Ten spin-polarized electrons in a three-dimensional parabolic dot

N = 10 spin-polarized electrons have H = Σ½(pᵢ² + rᵢ²) + ΣV(rᵢⱼ) on ℝ³, in oscillator units, with V = 0.5/r for each of 45 pair distances r. This is Hooke's atom with ω = 4 in atomic units. E is the ground-state energy.

Bounds are rounded outwards (lower ones down, upper ones up), and the constants in the Onsager bound in the safe direction. Gaps come from the printed numbers.

Filling shells gives 1 × 1.5 + 3 × 2.5 + 6 × 3.5 = 30 for V = 0, of which 28.5 is internal. Keeping fractions x of the internal kinetic energy and y of the trap leaves 28.5√(xy).

Tangent: convexity in r² gives 1/r ≥ 3/(2 × 2.7) − r²/(2 × 2.7³). Over 45 pairs that uses 10 × 0.5/2.7³ = 0.25403 of the trap, so E ≥ 1.5 + 28.5√0.74597 + 33.75/2.7, at least 38.61.

Pairs: give them 0.05 of the kinetic energy and 0.3 of the trap, as 0.1p²/10 + 0.3r²/20 + 0.5/r each. Its levels are certified to be at least 0.3182 in odd states. So E ≥ 1.5 + 28.5√(0.95 × 0.7) + 45 × 0.3182 ≥ 39.06. Giving them everything, as Hall and Post do, yields 35.09.

Onsager: centre a countercharge 10 on the centre of mass, ρ = 0, filling a ball of radius 2.65. Its potential is at least 15(1 − ρ²/21.0675)/2.65, and its self-energy is 60/2.65. Spreading each electron in a ball of radius 2.65/∛10 costs at most 0.9∛10/2.65. As field energy is positive, ΣV + 0.26868 × ½Σρᵢ² ≥ 0.5 × (33.962 − 7.317) up to rounding, so E ≥ 1.5 + 28.5√0.73132 + 13.322, at least 39.19.

From above, take the closed-shell determinant at internal frequency Ω. By relative quanta q, with 1/r in units of √(Ω/2π):
q | pairs | ⟨1/r⟩ | product
1 | 30 | 4/3 | 40.000
3 | 15 | 1 | 15.000
The sum is 55.000, so the energy is 1.5 + 14.25(Ω + 1/Ω) + 10.971√Ω, and Ω = 0.84 gives E ≤ 40.49.

Relative to the shift 40.49 − 30, the gaps are 18% for the tangent, 14% for pairs and 12% for Onsager, so 39.19 ≤ E ≤ 40.49.

For other N:
N | free | tangent point | tangent bound | radius | Onsager | Ω | upper
5 | 12.5 | 2.45 | 14.58 | 2.45 | 14.54 | 0.9 | 15.01
9 | 26.5 | 2.65 | 33.45 | 2.65 | 33.84 | 0.85 | 34.97
11 | 34.5 | 2.75 | 44.80 | 2.7 | 45.60 | 0.83 | 47.11
20 | 75 | 3.1 | 107.37 | 3 | 111.67 | 0.78 | 115.05